Is there a gap in a qubit chain with the moves 0001 ↔ 0100, 0111 ↔ 1011 and 1101 ↔ 1110?

Each site of an infinite chain has the states |0⟩, |1⟩, and H = Σhᵢ, where hᵢ acts on 4 consecutive sites as P₁ + 3P₂ + P₃ + P₄, with orthogonal projectors on
P₁: 3|0001⟩ − 2|0100⟩
P₂: 3|0111⟩ + 2|1011⟩
P₃: |1101⟩ − |1110⟩
P₄: the span of |0110⟩, |1100⟩
Bound Δ, the infimum of the positive spectrum over all finite defects and domain walls between zero-energy states.

All bounds are rounded outwards (lower ones down, upper ones up). The percentage width comes from the printed bounds, as does the percentage after “at least”, which is rounded down.

The moves conserve the count N(1). Up to period 3, the repeating patterns on which no term acts are 0, 1 and 01.

Upper bounds. H maps a finite defect in such patterns only to other shapes and positions of it, and any positive level among these is at least Δ (z is the Bloch phase per step, tried at ±1). A search of hundreds of defects for low levels gave these examples:
- …111 0 111… only hops, in steps of 1. On it 26H = 104 + 23z + 23z⁻¹. At z = −1 this is 29/13.
- …000 1 000… only hops, in steps of 2. On it 13H = 13 − 6z − 6z⁻¹. At z = 1 this is 1/13.

On 5 sites, h₁+h₂ splits the strings on which it acts into connected classes:
00001 00100 (and 3 more with this spectrum): [[9,−6], [−6,4]]/13, eigenvalues 0, 1
00110 (and 2 more with this spectrum): 1
00111 01011: [[27,18], [18,12]]/13, eigenvalues 0, 3
01100: 2
01101 01110 10110: [[39,−13,0], [−13,67,36], [0,36,50]]/26, characteristic polynomial 13x³ − 78x² + 124x − 53, eigenvalues 0.699, 1.56, 3.74
01111 10111 11011 11101 11110: [[54,36,0,0,0], [36,78,36,0,0], [0,36,37,−13,0], [0,0,−13,26,−13], [0,0,0,−13,13]]/26, characteristic polynomial x(676x⁴ − 5408x³ + 13095x² − 11370x + 2655), eigenvalues 0, 0.365, 1.26, 1.92, 4.45
11010 11100: [[1,−1], [−1,3]]/2, characteristic polynomial 2x² − 4x + 1, eigenvalues (2 − √2)/2, (2 + √2)/2

On 7 sites, h₁+h₂+h₃+h₄ has these lowest classes:
0000011 0001001 0001100 0100001 0100100: [[9,−6,0,0,0], [−6,13,0,−6,0], [0,0,35,0,−6], [0,−6,0,13,−6], [0,0,−6,−6,8]]/13, eigenvalues 0.104, 0.410, 1.03, 1.66, …
0000110 0010010 (and 1 more with this spectrum): [[22,−6], [−6,4]]/13, characteristic polynomial 13x² − 26x + 4, eigenvalues (13 − 3√13)/13, (13 + 3√13)/13
0000111 0001011 0010011 0100011 0101001: [[36,18,−6,0,0], [18,21,0,−6,0], [−6,0,4,0,0], [0,−6,0,13,−6], [0,0,0,−6,4]]/13, eigenvalues 0, 0.167, 0.670, 1.40, 3.76
0001101 0001110 0010110 0100101 0100110: [[57,−13,0,−12,0], [−13,85,36,0,−12], [0,36,50,0,0], [−12,0,0,8,0], [0,−12,0,0,34]]/26, characteristic polynomial 2197x⁵ − 19773x⁴ + 60216x³ − 76427x² + 38309x − 4954, eigenvalues 0.193, 0.856, 1.41, 2.26, …
the 20 strings connected to 0001111: eigenvalues 0.0557, 0.449, 0.663, 0.761, …
0111111 1011111 1101111 1110111 1111011 1111101 1111110: [[54,36,0,0,0,0,0], [36,78,36,0,0,0,0], [0,36,91,23,0,0,0], [0,0,23,104,23,0,0], [0,0,0,23,50,−13,0], [0,0,0,0,−13,26,−13], [0,0,0,0,0,−13,13]]/26, eigenvalues 0.142, 0.756, 1.05, 1.85, …

Lower bounds. Let εₘ be the least nonzero level of m consecutive terms with open ends. Terms more than 3 apart commute, so their products are ≥ 0, and ‖h‖ ≤ 3. Squaring the block and adding its translates, as Knabe did, then gives Δ ≥ (mεₘ − 3² × 3)/(m − 3), which no length below makes positive. More flexibly, a semidefinite program makes Σᵢⱼhᵢhⱼ/(m − |i − j|) − γΣhᵢ/m + Y⊗1 − 1⊗Y ≥ 0 on the block, where Y acts on the excited states of m − 1 terms, within each class of strings that they connect. Over all translates Y cancels and only distant products are missing, so H² ≥ γH and Δ ≥ γ.
m | largest matrix | εₘ ≥ | in the class of | unknowns in Y | γ | seconds
4 | 20 | 0.0556 | 0001111 | 122 | fails (≈ −0.56) | 0.1
5 | 46 | 0.0131 | 00000111 | 533 | fails (≈ −0.38) | 0.3
6 | 94 | 0.0131 | 100000111 | 2456 | 0.07676 | 7
7 | 199 | 0.0133 | 0000011111 | – | not run | 0.2

What mattered at m = 6. Each version of that inequality is limited by a worst block state (uncertified), whose products at distance 0, 1, … add up to about the best γ, in units of its energy. With Y = 0 it has 25, 2, 28, 26, 6, 13% of its energy on successive terms, whereas Y forces equal shares.
version | % of its energy in the leading parts of h | products by distance | γ
Y = 0 | P₁: 71, P₂: 18, P₄: 11, the rest: <1 | 1.364, 0.091, −1.158, −1.238, 0.012, 0.007 | none
no products beyond distance 3 | P₁: 71, P₄: 26, P₃: 3, the rest: <1 | 1.0081, 0.2021, −0.6968, −0.5108 | 0.00251
full | P₁: 97, P₄: 3 | 1.0001, 0.0257, −0.8720, −0.0821, 0.0025, 0.0025 | 0.07676

So 0.07676 ≤ Δ ≤ 1/13, a width of 0.21% of the upper bound. The level ε₇ ≤ 0.0134, with ≈0, 27, <1, 27, 29, 7, 10% of its energy on successive terms, lies at least 82% below Δ: the ends put it inside the bulk gap.